Low levels of a sum of two powers, bounded by tangent power laws

In the continuum in three dimensions, H = −∇² + V(r) (ħ = 1, mass ½), with V(r) = r² − 1/√r. A level (n,ℓ) has n radial nodes and angular momentum ℓ. Bound (0,0), (0,1), (1,0), (0,3), (2,0), (1,2), (0,4), (2,1) and (3,0), with errors relative to each level's kinetic energy.

Bounds are rounded outwards (lower ones down, upper ones up). Errors and gaps come from the printed numbers.

Here V′ = 0.5/r^(3/2) + 2r is positive, and V″ = 2 − 0.75/r^(5/2). If V is a convex function of h(r), each tangent c + a h lies below V and bounds every level from below, by min–max. Concavity gives upper bounds. Any contact radius t is valid. The tables round the best t, and give the tangent's a and c, the level in the potential a h, and the bound that results. Errors are measured from the middle of the node count's intervals, in the last table.

For h = −1/r, rV″ + 2V′ = 0.25/r^(3/2) + 6r is positive, so V is convex in h. Then a = 0.5√t + 2t³ and c = 3t² − 0.5/√t. The Coulomb levels give E ≥ c − 0.25a²/N², with N = n + ℓ + 1. This is best where t³V′ = 0.5t^(3/2) + 2t⁴ equals 2N².
level | N | t | a | c | level of a h | lower | error
(0,0) | 1 | 0.94 | 2.146 | 2.135 | −1.151 | 0.98 | 60%
(0,1) | 2 | 1.38 | 5.8435 | 5.288 | −2.134 | 3.15 | 38%
(1,0) | 2 | 1.38 | 5.8435 | 5.288 | −2.134 | 3.15 | 82%
(0,3) | 4 | 1.98 | 16.228 | 11.406 | −4.115 | 7.29 | 22%
(2,0) | 3 | 1.7 | 10.478 | 8.287 | −3.050 | 5.23 | 88%
(1,2) | 4 | 1.98 | 16.228 | 11.406 | −4.115 | 7.29 | 53%
(0,4) | 5 | 2.2 | 22.038 | 14.183 | −4.857 | 9.32 | 18%
(2,1) | 4 | 1.98 | 16.228 | 11.406 | −4.115 | 7.29 | 75%
(3,0) | 4 | 1.98 | 16.228 | 11.406 | −4.115 | 7.29 | 91%

For h = r², rV″ − V′ = −1.25/r^(3/2) is negative, so V is concave in h. Then a = 0.25/t^(5/2) + 1 and c = −1.25/√t. The oscillator gives E ≤ c + M√a, with M = 4n + 2ℓ + 3. This is best where t³V′ = 0.5t^(3/2) + 2t⁴ equals 0.5M².
level | M | t | a | c | level of a h | upper | error
(0,0) | 3 | 1.18 | 1.165 | −1.151 | 3.238 | 2.09 | 7.7%
(0,1) | 5 | 1.55 | 1.0836 | −1.0040 | 5.2048 | 4.201 | 2.2%
(1,0) | 7 | 1.85 | 1.053705 | −0.919 | 7.186 | 6.27 | 4.7%
(0,3) | 9 | 2.1 | 1.0391 | −0.8626 | 9.1743 | 8.312 | 0.57%
(2,0) | 11 | 2.3 | 1.0312 | −0.824 | 11.170 | 10.35 | 3.1%
(1,2) | 11 | 2.3 | 1.03116 | −0.8242 | 11.1701 | 10.346 | 1.3%
(0,4) | 11 | 2.3 | 1.03116 | −0.8242 | 11.1701 | 10.346 | 0.36%
(2,1) | 13 | 2.5 | 1.0253 | −0.791 | 13.163 | 12.38 | 1.9%
(3,0) | 15 | 2.7 | 1.0209 | −0.761 | 15.156 | 14.40 | 2.3%

For h = −1/√r, rV″ + 3V′/2 = 5r is positive, so V is convex in h. Then a = 1 + 4t^(5/2) and c = 5t². By scaling, E ≥ c + ε a^(4/3), where ε is a node-count bound for −∇² − 1/√r.
level | ε | t | a | c | level of a h | lower | error
(0,0) | −0.43805 | 1 | 5.000 | 5.000 | −3.745 | 1.25 | 44%
(0,1) | −0.28662 | 1.42 | 10.611 | 10.082 | −6.683 | 3.39 | 29%
(1,0) | −0.26321 | 1.52 | 12.394 | 11.552 | −7.549 | 4.00 | 58%
(0,3) | −0.18401 | 2 | 23.6274 | 20.000 | −12.476 | 7.52 | 17%
(2,0) | −0.19756 | 1.9 | 20.9042 | 18.050 | −11.377 | 6.67 | 63%
(1,2) | −0.17682 | 2.1 | 26.563 | 22.050 | −14.014 | 8.03 | 40%
(0,4) | −0.15918 | 2.2 | 29.716 | 24.200 | −14.651 | 9.54 | 14%
(2,1) | −0.16942 | 2.1 | 26.563 | 22.050 | −13.428 | 8.62 | 55%
(3,0) | −0.16171 | 2.2 | 29.716 | 24.200 | −14.884 | 9.31 | 65%

A validated node count gives the true levels. They are shown with the gap between the best bounds above, the uncertified kinetic energy and mean radius, and the local power 1 + rV″/V′ there:
level | E between | envelope gap | ⟨T⟩ | ⟨r⟩ | power
(0,0) | 1.963 and 1.964 | 51% | 1.64 | 1.08 | 1.57
(0,1) | 4.1423 and 4.1424 | 31% | 2.61 | 1.47 | 1.78
(1,0) | 6.101 and 6.102 | 63% | 3.61 | 1.67 | 1.84
(0,3) | 8.2857 and 8.2858 | 17% | 4.59 | 2.04 | 1.90
(2,0) | 10.1752 and 10.1753 | 66% | 5.60 | 2.10 | 1.91
(1,2) | 10.2721 and 10.2722 | 41% | 5.59 | 2.17 | 1.91
(0,4) | 10.3259 and 10.3260 | 14% | 5.59 | 2.27 | 1.92
(2,1) | 12.253 and 12.254 | 57% | 6.59 | 2.31 | 1.93
(3,0) | 14.225 and 14.226 | 67% | 7.60 | 2.46 | 1.94

Of the eight steps between these levels in order of energy, the envelopes prove (0,0) < (0,1) and (1,0) < (0,3). Convexity in −1/r itself (Baumgartner–Grosse–Martin) puts (1,0) above (0,1), (1,2) above (0,3), (2,1) above (1,2) and (3,0) above (2,1), in fact by 2.0, 2.0, 2.0 and 2.0. Concavity in r² puts (2,0) below (1,2) and (1,2) below (0,4), in fact by 0.097 and 0.054.